Lattice gas on the Cairo pentagonal lattice, with V₁, V₂, V₃, V₆, ε_A and ε_B

The infinite Cairo pentagonal lattice has sites (0,0), (4,4) of type A and (1,−3), (−3,−1), (3,1), (−1,3) of type B, repeated with periods (8,0) and (0,8), with metric R² = x² + y². Each site has an occupation n = 0 or 1, and H = Σ V nᵢnⱼ, counting each pair once, with couplings labelled by symmetry class. A particle also costs ε_A on type A and ε_B on type B.

class | R² | example | pairs per site
1 | 8 | (5,−1) to (3,1), B–B | 1/3
2 | 10 | (0,0) to (3,1), A–B | 4/3
3 | 20 | (3,1) to (−1,3), B–B | 4/3
6 | 40 | (−3,−1) to (3,1), B–B | 2/3

Bound the least energy per site E₀ at each density θ from 0 to 1, for (V₁, V₂, V₃, V₆, ε_A, ε_B) = (12, 3, 1, 1, 0, 12), (3, 2, 2, 1, 1, 0), (20, −14, 3, −2, 0, 10) and (12, 6, 4, −1, 0, 5).

With spatial averages θ = ⟨n⟩ and P = ⟨nᵢnⱼ⟩, the energy per site is E = (1/3)V₁P₁ + (4/3)V₂P₂ + (4/3)V₃P₃ + (2/3)V₆P₆ + (1/3)ε_A θ_A + (2/3)ε_B θ_B. An inequality that holds in every state of a small cluster can be averaged over all the cluster's symmetry images. That makes it a linear constraint on these moments in any configuration, periodic or not. Below, a, b, c, … are the values on a cluster's sites, in order, and brackets give the classes of their pairs. Coexisting domains of two structures attain the chord between their points (θ, E). Kanamori's method proves a chord to be E₀ by writing E minus the chord as a sum of nonnegative terms. Overall θ = (θ_A + 2θ_B)/3.

For (12, 3, 1, 1, 0, 12), E = 8θ_B + 4P₁ + 4P₂ + (4/3)P₃ + (2/3)P₆. A search of periodic cells suggests these structures, with moments (θ_A, θ_B, P₁, P₂, P₃, P₆):
I: the empty lattice; (0, 0, 0, 0, 0, 0); θ = 0, E = 0
II: particles on type A and vacancies on type B; (1, 0, 0, 0, 0, 0); θ = 1/3, E = 0
III: particles only where x ≡ 0, 4, 7 mod 8 (6-site cell); (1, 1/4, 0, 1/4, 0, 0); θ = 1/2, E = 3
IV: vacancies only where y ≡ 3 mod 4 (6-site cell); (1, 1/2, 0, 1/2, 1/4, 0); θ = 2/3, E = 19/3
V: vacancies only where x ≡ 3 mod 8 (6-site cell); (1, 3/4, 1/2, 3/4, 1/2, 1/2); θ = 5/6, E = 12
VI: the full lattice; (1, 1, 1, 1, 1, 1); θ = 1, E = 18

Chord I–II is exact, as E = 8θ_B + 4P₁ + 4P₂ + (4/3)P₃ + (2/3)P₆ ≥ 0.
On the pair a (0,0), b (3,1) [types AB; in class 2], L₁ = ⟨(1−a)(1−b)⟩ = 1 − θ_A − θ_B + P₂ ≥ 0.
Chord II–III is exact, as E − (18θ − 6) = 4L₁ + 2(1 − θ_A) + 4P₁ + (4/3)P₃ + (2/3)P₆ ≥ 0.
On the square a (1,−3), b (−3,−1), c (3,1), d (−1,3) [types BBBB; ab, ac, bd, cd in class 3; ad, bc in 6], the integer N = a+b+c+d has ⟨N⟩ = 4θ_B and ⟨N²⟩ = 4θ_B + 8P₃ + 4P₆, so (N−1)(N−2) ≥ 0 gives L₂ = 1 − 4θ_B + 4P₃ + 2P₆ ≥ 0.
Chord III–IV is exact, as E − (20θ − 7) = 4L₁ + (1/3)L₂ + (8/3)(1 − θ_A) + 4P₁ ≥ 0.
On (5,−1), (3,1) [types BB; in class 1], L₃ = ⟨(1−a)(1−b)⟩ = 1 − 2θ_B + P₁ ≥ 0.
On the sites of L₂, N = a+b+c+d has ⟨N⟩ = 4θ_B and ⟨N²⟩ = 4θ_B + 8P₃ + 4P₆, so (N−2)(N−3) ≥ 0 gives L₄ = 3 − 8θ_B + 4P₃ + 2P₆ ≥ 0.
Chord IV–V is exact, as E − (34θ − 49/3) = 4L₁ + 4L₃ + (1/3)L₄ + (22/3)(1 − θ_A) ≥ 0.
On (−3,−1), (3,1) [types BB; in class 6], L₅ = ⟨(1−a)(1−b)⟩ = 1 − 2θ_B + P₆ ≥ 0.
On (3,1), (−1,3) [types BB; in class 3], L₆ = ⟨(1−a)(1−b)⟩ = 1 − 2θ_B + P₃ ≥ 0.
Chord V–VI is exact, as E − (36θ − 18) = 4L₁ + 4L₃ + (2/3)L₅ + (4/3)L₆ + 8(1 − θ_A) ≥ 0.

So at chemical potential μ the ground state has θ = 1/3 for 0 < μ < 18, θ = 1/2 for 18 < μ < 20, θ = 2/3 for 20 < μ < 34 and θ = 5/6 for 34 < μ < 36. A linear program at fixed θ also bounds E₀, starting from the range that the one-site moments leave each term alone (Fréchet's inequalities). The table gives its bound at the θ of II, III, IV and V as larger clusters are admitted, and the worst gap there, relative to the 34/9 by which II beats a random arrangement with the same θ, which has E = 34/9.

θ | 1/3 | 1/2 | 2/3 | 5/6 | gap
each term alone (Fréchet) | 0 | 3 | 6 | 12 | 8.8%
plus L on ≤ 4 sites | 0 | 3 | 19/3 | 12 | 0

For (3, 2, 2, 1, 1, 0), E = (1/3)θ_A + P₁ + (8/3)P₂ + (8/3)P₃ + (2/3)P₆. The candidates are:
I: θ = 0, E = 0
VII: particles only where x ≡ 7 mod 8 (6-site cell); (0, 1/4, 0, 0, 0, 0); θ = 1/6, E = 0
II: θ = 1/3, E = 1/3
III: θ = 1/2, E = 1
VIII: vacancies only where y ≡ 1, 3 mod 6 (18-site cell); (1, 1/3, 0, 1/3, 0, 1/6); θ = 5/9, E = 4/3
IV: θ = 2/3, E = 7/3
IX: vacancies only where y ≡ 1 mod 6 (18-site cell); (1, 2/3, 1/3, 2/3, 1/3, 1/2); θ = 7/9, E = 11/3
V: θ = 5/6, E = 9/2
VI: θ = 1, E = 22/3

Chord I–VII is exact, as E = (1/3)θ_A + P₁ + (8/3)P₂ + (8/3)P₃ + (2/3)P₆ ≥ 0.
On the centred square a (1,−3), b (−3,−1), c (0,0), d (3,1), e (−1,3) [types BBABB; ac, bc, cd, ce in 2; ab, ad, be, de in 3; ae, bd in 6], N = a+b+c+d+e has ⟨N⟩ = θ_A + 4θ_B and ⟨N²⟩ = θ_A + 4θ_B + 8P₂ + 8P₃ + 4P₆, so (N−1)(N−2) ≥ 0 gives L₇ = 1 − θ_A − 4θ_B + 4P₂ + 4P₃ + 2P₆ ≥ 0.
Chord VII–II is exact, as E − (2θ − 1/3) = (1/3)L₇ + P₁ + (4/3)P₂ + (4/3)P₃ ≥ 0.
On (0,0), (3,1), (−1,3) [types ABB; ab, ac in 2; bc in 3], (a+b+c−1)(a+b+c−2) ≥ 0 gives L₈ = 1 − θ_A − 2θ_B + 2P₂ + P₃ ≥ 0.
Chord II–III is exact, as E − (4θ − 1) = (1/3)L₇ + (2/3)L₈ + P₁ + (2/3)P₃ ≥ 0.
Chord III–VIII is exact, as E − (6θ − 2) = (2/3)L₁ + (1/3)L₂ + L₈ + P₁ + (1/3)P₃ ≥ 0.
On (3,1), (−1,3), (1,5) [types BBB; bc in 1; ab, ac in 3], (a+b+c−1)(a+b+c−2) ≥ 0 gives L₉ = 1 − 3θ_B + P₁ + 2P₃ ≥ 0.
Chord VIII–IV is exact, as E − (9θ − 11/3) = (8/3)L₁ + (1/3)L₂ + (2/3)L₉ + (1/3)P₁ ≥ 0.
Chord IV–IX is exact, as E − (12θ − 17/3) = (8/3)L₁ + (1/3)L₃ + (1/3)L₄ + (2/3)L₉ + (1 − θ_A) ≥ 0.
Chord IX–V is exact, as E − (15θ − 8) = (8/3)L₁ + L₃ + (1/3)L₄ + (4/3)L₆ + 2(1 − θ_A) ≥ 0.
Chord V–VI is exact, as E − (17θ − 29/3) = (8/3)L₁ + L₃ + (2/3)L₅ + (8/3)L₆ + (8/3)(1 − θ_A) ≥ 0.
So θ = 1/6 for 0 < μ < 2, θ = 1/3 for 2 < μ < 4, θ = 1/2 for 4 < μ < 6, θ = 5/9 for 6 < μ < 9, θ = 2/3 for 9 < μ < 12, θ = 7/9 for 12 < μ < 15 and θ = 5/6 for 15 < μ < 17. At θ = 5/9 the linear program's bound, with Fréchet's inequalities always kept, drops from 4/3 to 11/9 without L₂. No other single L matters there.

For (20, −14, 3, −2, 0, 10), E = (20/3)θ_B + (20/3)P₁ − (56/3)P₂ + 4P₃ − (4/3)P₆. The candidates are:
I: θ = 0, E = 0
X: particles only where x + y ≡ 0, 2, 14 mod 16 (12-site cell); (1/2, 1/4, 0, 1/4, 0, 1/4); θ = 1/3, E = −10/3
XI: vacancies only at (1,−3), (−3,−1), (0,0), (3,1), (−1,3), with periods (8,8), (8,−8) (12-site cell); (3/4, 1/2, 0, 1/2, 1/4, 1/2); θ = 7/12, E = −17/3
XII: vacancies only at (−3,−1), (3,1), (7,3), (1,5), with periods (8,8), (8,−8) (12-site cell); (1, 1/2, 0, 1/2, 1/4, 1/2); θ = 2/3, E = −17/3
IX: θ = 7/9, E = −46/9
XIII: vacancies only where x + y ≡ 2, 14 mod 16 (12-site cell); (1, 3/4, 1/2, 3/4, 1/2, 3/4); θ = 5/6, E = −14/3
VI: θ = 1, E = −8/3

On the sites of L₁, L₁₀ = ⟨b(1−a)⟩ = θ_B − P₂ ≥ 0.
On the sites of L₅, L₁₁ = ⟨a(1−b)⟩ = θ_B − P₆ ≥ 0.
On the sites of L₈, (b+c−a)(b+c−a−1) ≥ 0 gives L₁₂ = θ_A − 2P₂ + P₃ ≥ 0.
Chord I–X is exact, as E + 10θ = 12L₁₀ + (4/3)L₁₁ + (10/3)L₁₂ + (20/3)P₁ + (2/3)P₃ ≥ 0.
On a (1,−3), b (−5,1), c (3,1), d (−1,3), e (1,5) [types BBBBB; de in 1; ac, bd, cd, ce in 3; ad in 6; ab, be in a further class 7, with R² = 52; ae, bc in a further class 9, with R² = 64], N = b+c+2d+e−a has ⟨N⟩ = 4θ_B and ⟨N²⟩ = 8θ_B + 4P₁ + 8P₃ − 4P₆, so (N−1)(N−2) ≥ 0 gives L₁₃ = 1 − 2θ_B + 2P₁ + 4P₃ − 2P₆ ≥ 0.
Chord X–XI is exact, as E − (−(28/3)θ − 2/9) = (112/9)L₁₀ + (8/9)L₁₁ + (28/9)L₁₂ + (2/9)L₁₃ + (56/9)P₁ ≥ 0.
Chord XI–XII is exact, as E + 17/3 = (13/3)L₃ + (2/3)L₉ + (56/3)L₁₀ + (2/3)L₁₃ + (1/3)P₁ ≥ 0.
On the sites of L₁₃, N = b+c+2d+e−a has ⟨N⟩ = 4θ_B and ⟨N²⟩ = 8θ_B + 4P₁ + 8P₃ − 4P₆, so (N−2)(N−3) ≥ 0 gives L₁₄ = 3 − 6θ_B + 2P₁ + 4P₃ − 2P₆ ≥ 0.
Chord XII–IX is exact, as E − (5θ − 9) = (14/3)L₃ + (2/3)L₉ + (56/3)L₁₀ + (2/3)L₁₄ + (5/3)(1 − θ_A) ≥ 0.
Chord IX–XIII is exact, as E − (8θ − 34/3) = (16/3)L₃ + (4/3)L₆ + (56/3)L₁₀ + (2/3)L₁₄ + (8/3)(1 − θ_A) ≥ 0.
Chord XIII–VI is exact, as E − (12θ − 44/3) = (20/3)L₃ + 4L₆ + (56/3)L₁₀ + (4/3)L₁₁ + 4(1 − θ_A) ≥ 0.
So θ = 1/3 for −10 < μ < −28/3, θ = 7/12 for −28/3 < μ < 0, θ = 2/3 for 0 < μ < 5, θ = 7/9 for 5 < μ < 8 and θ = 5/6 for 8 < μ < 12.

For (12, 6, 4, −1, 0, 5), E = (10/3)θ_B + 4P₁ + 8P₂ + (16/3)P₃ − (2/3)P₆. The candidates are:
I: θ = 0, E = 0
II: θ = 1/3, E = 0
XIV: particles only where x + y ≡ 0, 2, 8, 14 mod 16 (12-site cell); (1, 1/4, 0, 1/4, 0, 1/4); θ = 1/2, E = 8/3
VIII: θ = 5/9, E = 11/3
XII: θ = 2/3, E = 20/3
IX: θ = 7/9, E = 31/3
XIII: θ = 5/6, E = 38/3
VI: θ = 1, E = 20

Chord I–II is exact, as E = (2/3)L₁₁ + (8/3)θ_B + 4P₁ + 8P₂ + (16/3)P₃ ≥ 0.
Chord II–XIV is exact, as E − (16θ − 16/3) = (8/3)L₁ + (8/3)L₈ + (2/3)L₁₁ + 4P₁ + (8/3)P₃ ≥ 0.
Chord XIV–VIII is exact, as E − (18θ − 19/3) = 4L₁ + 2L₈ + (1/3)L₁₃ + (10/3)P₁ + 2P₃ ≥ 0.
Chord VIII–XII is exact, as E − (27θ − 34/3) = 8L₁ + 2L₉ + (1/3)L₁₃ + (1 − θ_A) + (4/3)P₁ ≥ 0.
Chord XII–IX is exact, as E − (33θ − 46/3) = 8L₁ + (4/3)L₃ + 2L₉ + (1/3)L₁₄ + 3(1 − θ_A) ≥ 0.
Chord IX–XIII is exact, as E − (42θ − 67/3) = 8L₁ + (10/3)L₃ + 4L₆ + (1/3)L₁₄ + 6(1 − θ_A) ≥ 0.
Chord XIII–VI is exact, as E − (44θ − 24) = 8L₁ + 4L₃ + (16/3)L₆ + (2/3)L₁₁ + (20/3)(1 − θ_A) ≥ 0.
So θ = 1/3 for 0 < μ < 16, θ = 1/2 for 16 < μ < 18, θ = 5/9 for 18 < μ < 27, θ = 2/3 for 27 < μ < 33, θ = 7/9 for 33 < μ < 42 and θ = 5/6 for 42 < μ < 44. At θ = 5/9 the linear program's bound drops from 11/3 to 32/9 without L₁₃. No other single L matters there.

The searches whose results were kept took 0.3 s.